An exciton in a polarizable monolayer in a magnetic field

The Rytova–Keldysh attraction with screening length r₀ = 25 is v = ∫₀^∞ e^(−t) dt/√(r² + 625t²). In excitonic units the relative motion in the continuum plane has H = −½∇² + V, with V = −v + 0.005r² for equal masses and zero pseudomomentum in a field B = 0.2. Enclose E, the lowest level with angular momentum m = 3.

Bounds are rounded outwards (lower ones down, upper ones up), and coefficients so as to lower each tangent and raise the parabola. Gaps and percentages come from the printed numbers.

On radial functions, with measure r dr, H = −½(d²/dr² + (1/r)d/dr) + 4.5/r² + V. Near 0, v ≈ 0.04 ln(28.07/r) + 0.0016r, and far out v ≈ 1/r − 625/r³. Since V ≥ −1/r, the Coulomb level with no nodes, n = 7/2, gives E ≥ −1²/(2·3.5²) = −2/49. V is convex in 1/r, so it lies above its tangent at r = 5.8, 0.4667 − 2.144/r. Hence E ≥ 0.4667 − 2.144²/(2·3.5²) ≥ 0.279. V is concave in r², so it lies below the parabola −0.0862 + 0.005458r² that touches at r = 6. Its frequency is ω = √0.010916, so E ≤ −0.0862 + 4ω ≤ 0.3318.

The positive function ψ = r³ (r + 90)^(891) exp(−9.9085r) has
  Hψ/ψ = V − 49.089186125 + 0.02975/r + 8863.1235/(r + 90) − 396495/(r + 90)².
Interval arithmetic shows that this exceeds 0.326 everywhere, so by Barta's theorem E does too.
Some values, each from the unrounded v:
r | r·v | V | tangent | parabola | Hψ/ψ
0.2 | 0.0396 | −0.198 | −10.3 | −0.0860 | 0.389
0.6 | 0.0929 | −0.153 | −3.11 | −0.0842 | 0.331
2 | 0.217 | −0.0886 | −0.605 | −0.0644 | 0.330
3 | 0.281 | −0.0488 | −0.248 | −0.0371 | 0.331
5 | 0.379 | 0.0491 | 0.0379 | 0.0503 | 0.329
6 | 0.419 | 0.110 | 0.109 | 0.110 | 0.328
9 | 0.513 | 0.348 | 0.228 | 0.356 | 0.334
20 | 0.705 | 1.96 | 0.360 | 2.10 | 0.683
30 | 0.793 | 4.47 | 0.395 | 4.83 | 1.71

Temple's E ≥ ⟨H⟩ − variance/(ρ − ⟨H⟩) needs a floor ρ under all but one level of m = 3. The tangent at r = 6.7, with n = 9/2, gives 0.6394 − 3.224²/(2·4.5²) ≥ 0.3827. Counting nodes in a staircase below V gives ρ = 0.525. The trial φ = r³ (1 + 0.77r)exp(−0.77r) has Hφ = r³ (2.3716 − 0.2282665r)exp(−0.77r) + Vφ, so ⟨H⟩ ≈ 0.19763 − 0.07055 + 0.21645 = 0.34353, the first term being kinetic, with variance 0.00648. Subtracting 0.00648/0.181 gives E ≥ 0.307.

Lehmann's and Ritz's bounds from r³ (1 + αr)exp(−αr), with a geometric sequence of α chosen afresh in each row. The moments (uncertified) are Ritz's, and the variance is that of the mixture with the highest Temple bound. Gaps are relative to the last ⟨v⟩.
functions | first α | ratio | ⟨r⟩ | ⟨v⟩ | variance | lower | upper | gap/⟨v⟩ | seconds, given the α
1 | 0.77 | – | 6.25 | 0.0706 | 0.0065 | 0.307 | 0.344 | 0.52 | 0.005
2 | 0.88 | 1.3 | 6.14 | 0.0707 | 0.0022 | 0.322 | 0.334 | 0.17 | 0.007
3 | 1 | 1.2 | 6.06 | 0.0710 | 8.4e-4 | 0.3267 | 0.3309 | 0.059 | 0.007
5 | 0.6 | 1.2 | 6.01 | 0.0711 | 2.2e-4 | 0.32856 | 0.32943 | 0.012 | 0.008
8 | 0.7 | 1.2 | 6.00 | 0.0711 | 1.8e-5 | 0.329182 | 0.329247 | 9.1e-4 | 0.01
12 | 0.5 | 1.2 | 6.00 | 0.0711 | 2.0e-6 | 0.3292290 | 0.3292359 | 9.7e-5 | 0.03
17 | 0.5 | 1.2 | 6.00 | 0.0711 | 5.9e-7 | 0.3292332 | 0.3292356 | 3.4e-5 | 0.04

So 0.3292332 ≤ E ≤ 0.3292356. Half of the variance comes from r < 10 with one function, and from r < 13 with 17. Relative to ⟨v⟩, the earlier lower bounds fall short of the best upper one by 520% (Coulomb), 71% (tangent) and 4.6% (Barta).

Varying r₀:
r₀ | tangent | parabola | lower | upper
8.75 | 0.2335 | 0.2909 | 0.284995 | 0.285000
17.5 | 0.2648 | 0.3183 | 0.314974 | 0.314981
25 | 0.279 | 0.3318 | 0.329233 | 0.329236
35 | 0.2912 | 0.3433 | 0.341394 | 0.341402
70 | 0.3114 | 0.3628 | 0.361856 | 0.361865